Torsional levels of fluoromethyl azide

Let φ be the F–C–N–N dihedral angle of fluoromethyl azide (SMILES [N-]=[N+]=NCF). In cm⁻¹, on 2π-periodic functions,

H = −(d/dφ)F(d/dφ) + V, F = 2.03 + 0.74 cos φ + 0.46 cos 2φ + 0.18 cos 3φ + 0.07 cos 4φ,
V = 650 − 252 cos φ + 507 cos 2φ + 203 cos 3φ + 9 cos 4φ.

V was fitted to MP2/def2-TZVPP energies along a relaxed scan (rms error 2 cm⁻¹), and F to the inverse reduced moment of inertia; the rounded numbers define H. Let E₀ < E₁ < … be the levels whose states are even in φ. Bound the ground level E₀ and the spacings above it, and find what they prove about the shape of fluoromethyl azide. All claims are about this model, not about experiment.

Bounds, including derived ones, the tabulated min U and any figure marked "at least" or "at most", are rounded outwards (lower ones down, upper ones up). Percentages come from the printed numbers.

Between 0° and 180°, V peaks at 0° (1117.0) and 180° (1215.0). The well at 71° has V = 0.3033 and V″ = 3169.322, so its harmonic quantum is √(2·1.770172·3169.322) = 105.9268 and its harmonic ground level 53.2667.

For any S(φ), Barta's inequality with exp S gives E₀ ≥ min U, where U = V − (FS′)′ − FS′². A cosine series S makes U a polynomial in cos φ, whose minimum is checked by Sturm's theorem.

S = 9.1 cos φ − 7.2 cos 2φ gives U ≈ 405.32 − 57.21 cos φ + 509.04 cos 2φ − 11.38 cos 3φ + 172.17 cos 4φ + 11.65 cos 5φ + 10.48 cos 6φ + 4.74 cos 7φ + 3.63 cos 8φ, with the minima 45.81 at 70° and 47.67 at 108°.

S = 5.6785 cos φ − 6.1853 cos 2φ − 1.102 cos 3φ gives a U with the minima 52.720 at 65° and 52.712 at 79°.

S = 8.31724 cos φ − 8.1905 cos 2φ − 0.33279 cos 3φ − 0.31644 cos 4φ gives a U with the minima 53.184 at 62°, 53.184 at 76° and 53.184 at 95°.

cosines in S | best min U found | distance to the upper bound 53.288273, relative to the zero-point energy 53.0 | time
1 | 0.3 | 100% | 60 ms
2 | 45.8 | 14% | 100 ms
3 | 52.71 | 1.1% | 100 ms
4 | 53.18 | 0.20% | 200 ms
6 | 53.252 | 0.068% | 300 ms
8 | 53.2845 | 0.0071% | 900 ms
12 | 53.28814 | 0.00025% | 1.3 s

Excited levels need another argument. Keep cos mφ for m ≤ M. Within the omitted waves H ≥ 1.56m², and only the first 4 of them couple back, so a finite matrix bounds every level from below. That floor passes E₁ only from m ≈ √(156.9/1.56) = 10.0. The upper ends are Ritz values, and the results after this table use M = 36. Rows that would repeat the one above are left out.

M | E₀ | E₁ | time
6 | [−90, 84] | [−65, 262] | 6 ms
12 | [46.8, 54.1] | [79, 164] | 10 ms
18 | [53.2831, 53.2908] | [156.76, 156.97] | 10 ms
24 | [53.288266, 53.288278] | [156.90646, 156.90660] | 20 ms
30 | [53.288272, 53.288273] | [156.906541, 156.906542] | 30 ms

In this table Barta's bound with 4 cosines is passed at M = 18. The lowest harmonic level, 53.2667, is too low by at least 0.021.

With E₁ in [156.906541, 156.906542], the spacing E₁ − E₀ is 103.61 to 103.62. The same truncation works in the other sector, where the bounds are subtracted before rounding. Among sin mφ, the lowest level is at most 3×10⁻⁹ above E₀. E₀ is about 1063.7 below the lowest peak, at 0°.

Gaps and ratios use the printed bounds unless stated. Intermediate decimals and uncertified values are each rounded from full precision.